H in a cavity of radius 8 and in an electric field of 0.06, m = 1: a moment bootstrap for the energy, and which identities to add

An electron moves at distance r from a nucleus of charge 1 fixed at the origin. An electric field of 0.06 is parallel to z. A hard wall confines it to r ≤ 8. E is the lowest level with angular momentum 1 about the z axis. In atomic units
  H = −∇²/2 + V, with V = 3z/50 − 1/r.
A large variational calculation gives E ≈ −0.184946 (computed). The task is to prove a lower bound without a basis set.

The configurations are |z| ≤ r with r ≤ 8. The lowest state is unique and has no nodes beyond those that its symmetry forces, so it is χ times a function of r and z, where χ = x + iy. As ∇²χ = 0, ∇²(χf) = χΔf, where Δf = ∇²f + 2∇χ·∇f/χ. Then
  |∇r|² = 1, |∇z|² = 1, ∇r·∇z = z/r, Δr = 4/r, Δz = 0.

Let ψ be the lowest state, ⟨X⟩ the mean of X with weight |ψ|², and g = ∇ ln(ψ/χ). For any function f, ⟨f(H − E)⟩ = 0, which after integrating by parts reads
  ⟨f|g|²/2 + f(V − E) − Δf/4⟩ = 0.
For any vector field Y, integrating by parts gives
  ⟨Y·g + div Y/2⟩ = 0,
where div includes the weight |χ|², so that div(h∇v) = ∇h·∇v + hΔv. Here Y and ∇f must stay bounded near the charges, have no jumps, and grow at most like a power, so that no boundary term is left. The bootstrap keeps a few of these identities, forgets that they come from a wave function, and allows any probability distribution of the configuration and of g that satisfies them. The bound is the lowest energy of any allowed distribution. An identity that this distribution already satisfies can't improve it alone. One that it violates may not either, if other distributions tie with it. To prove a bound, add the identities with multipliers, so that f and Y become sums. Completing the square in g gives
  ⟨f(V − E) − Δf/4 + div Y/2 − |Y|²/(2f)⟩ ≤ 0, provided that f ≥ 0.
So if the function in these brackets is nowhere negative with E₀ in place of E, then (E − E₀)⟨f⟩ ≥ 0, and E ≥ E₀. “Proved” means that this was verified rigorously for all configurations by Bernstein subdivision. Proved bounds are rounded down, and the gaps and their percentages come from the bounds and E as printed. Limits are for ε → 0⁺, and a vanishing probability can still add to a mean that is large there. The distributions are rounded, so they meet even the kept identities only to within about 3% of their terms.

Each round scans a list of 28 simple identities for single additions, taking each f with its matching Y. It also looks for groups, by adding all the identities up to some degree and, if they gain, dropping the least useful in turn. It sets aside additions that gain too little, are numerically doubtful, or would bring more than 6 new identities or 17 in all. Of the rest it keeps the one with the largest estimate of ln(old gap/new gap)/(n + 1), even if another has a better bound. Here n is the number of identities added, and the gap is to the computed E. Any other additions shown are picked afterwards, and only if their bounds are worse and don't nearly tie. The tests on the distributions also come afterwards, and play no part in the choice.

Start with (1) and (2):
  (1) f = 1: ⟨|g|²⟩/2 + 3⟨z⟩/50 − ⟨1/r⟩ − E = 0.
  (2) Y = ∇r: ⟨∇r·g⟩ + 2⟨1/r⟩ = 0.
With f = 1 and Y = 0.5∇r, E ≥ −0.61 is proved, which leaves a gap of 0.43 to the computed E.
The allowed distribution with the lowest energy is about this one (computed), which no wave function has:
  probability 1 at r = 8, z = −8 (at the wall, along −z), with g = −0.5∇r
  probability 0.12ε at r = ε, z = 0 (at the origin, at 90° to +z), with g = −0.5∇r

Round 1. Some of the candidate identities, tested on this distribution with E = −0.61:
  (3) Y = r∇r: ⟨r∇r·g⟩ + 5/2 = 0.
    Here the left side is −4.00 + 2.50 ≈ −1.50.
  (4) Y = ∇z: ⟨∇z·g⟩ = 0.
    Here the left side is 0.500.
  (5) Y = z∇r: ⟨z∇r·g⟩ + 5⟨z/r⟩/2 = 0.
    Here the left side is 4.00 − 2.50 ≈ 1.50.
  (6) f = z: ⟨z|g|²⟩/2 + 3⟨z²⟩/50 − ⟨z/r⟩ − E⟨z⟩ = 0.
    Here the left side is −1.00 + 3.84 + 1.00 − 4.88 ≈ −1.04.
Adding identities to those kept so far would give (computed):
  (3): E ≥ −0.59
  (4): E ≥ −0.44
  (5): E ≥ −0.59
  (5) and (6): E ≥ −0.57
Keep (4). With f = 1 and Y = 0.7∇r + 0.53∇z, E ≥ −0.45 is proved, which leaves a gap of 0.27.

Round 2. Some of the candidate identities:
  (7) f = r: ⟨r|g|²⟩/2 − ⟨1/r⟩ − 1 + 3⟨rz⟩/50 − E⟨r⟩ = 0.
  (8) Y = r∇z: ⟨r∇z·g⟩ + ⟨z/r⟩/2 = 0.
  (9) Y = z∇z: ⟨z∇z·g⟩ + 1/2 = 0.
  (10) Y = r²∇r: ⟨r²∇r·g⟩ + 3⟨r⟩ = 0.
Adding identities to those kept so far would give (computed):
  (5): E ≥ −0.430
  (9): E ≥ −0.430
  (10): E ≥ −0.408
  (3), (7) and (8): E ≥ −0.344
Keep (3), (7) and (8). Leaving one of them out would give, for example (computed):
  (7) and (8) alone: E ≥ −0.403
  (3) and (7) alone: E ≥ −0.408
With f = 1 − 0.116r and Y = (0.469 − 0.053r)∇r + (0.444 − 0.054r)∇z, E ≥ −0.346 is proved, which leaves a gap of 0.16.

Round 3. Some of the candidate identities:
  (11) Y = r²∇z: ⟨r²∇z·g⟩ + ⟨z⟩ = 0.
Adding identities to those kept so far would give (computed):
  (11): E ≥ −0.271
  (5): E ≥ −0.336
  (9): E ≥ −0.342
  (5) and (6): E ≥ −0.332
Keep (11). With f = 1 − 0.112r and Y = (0.444 − 0.047r)∇r + (0.294 + 0.027r − 0.008r²)∇z, E ≥ −0.274 is proved, which leaves a gap of 0.089.

Round 4. Some of the candidate identities:
  (12) Y = r³∇r: ⟨r³∇r·g⟩ + 7⟨r²⟩/2 = 0.
  (13) f = r³: ⟨r³|g|²⟩/2 − 9⟨r⟩/2 − ⟨r²⟩ + 3⟨r³z⟩/50 − E⟨r³⟩ = 0.
Adding identities to those kept so far would give (computed):
  (5): no gain (meaning under about 1% of what is left to gain)
  (9): no gain
  (12) and (13): E ≥ −0.250
Keep (12) and (13). Leaving one of them out would give, for example (computed):
  (12) alone: E ≥ −0.266
  (13) alone: E ≥ −0.259
With f = 1 + 0.11r − 0.003r³ and Y = (0.59 + 0.027r − 0.001r³)∇r + (−0.167 + 0.38r − 0.045r²)∇z, E ≥ −0.252 is proved, which leaves a gap of 0.067.

Round 5. Some of the candidate identities:
  (14) Y = rz∇r: ⟨rz∇r·g⟩ + 3⟨z⟩ = 0.
  (15) Y = rz∇z: ⟨rz∇z·g⟩ + ⟨r⟩/2 + ⟨z²/r⟩/2 = 0.
Adding identities to those kept so far would give (computed):
  (14): E ≥ −0.237
  (15): no gain
Keep (14). With f = 1 + 0.38r − 0.007r³ and Y = (0.829 + 0.066r − 0.007rz − 0.002r³)∇r + (−0.217 + 0.535r − 0.06r²)∇z, E ≥ −0.238 is proved, which leaves a gap of 0.053.

Round 6. Some of the candidate identities:
  (16) f = r²: ⟨r²|g|²⟩/2 − 5/2 − ⟨r⟩ + 3⟨r²z⟩/50 − E⟨r²⟩ = 0.
  (17) Y = r³∇z: ⟨r³∇z·g⟩ + 3⟨rz⟩/2 = 0.
  (18) Y = z²∇z: ⟨z²∇z·g⟩ + ⟨z⟩ = 0.
Adding identities to those kept so far would give (computed):
  (10), (16) and (17): E ≥ −0.225
  (5) and (6): no gain
  (18): no gain
  (9): no gain
Keep (10), (16) and (17). Leaving one of them out would give, for example (computed):
  (10) and (16) alone: E ≥ −0.228
  (16) and (17) alone: E ≥ −0.236
With f = 1 − 0.5129r + 0.11r² − 0.00754r³ and Y = (0.249 − 0.1446r + 0.04r² − 0.001rz − 0.0031r³)∇r + (0.197 − 0.0894r + 0.0246r² − 0.002r³)∇z, E ≥ −0.226 is proved, which leaves a gap of 0.041.
One more round was tried, but did not end in a better proved bound.

With 13 identities, the gap is 9.7% of the first one.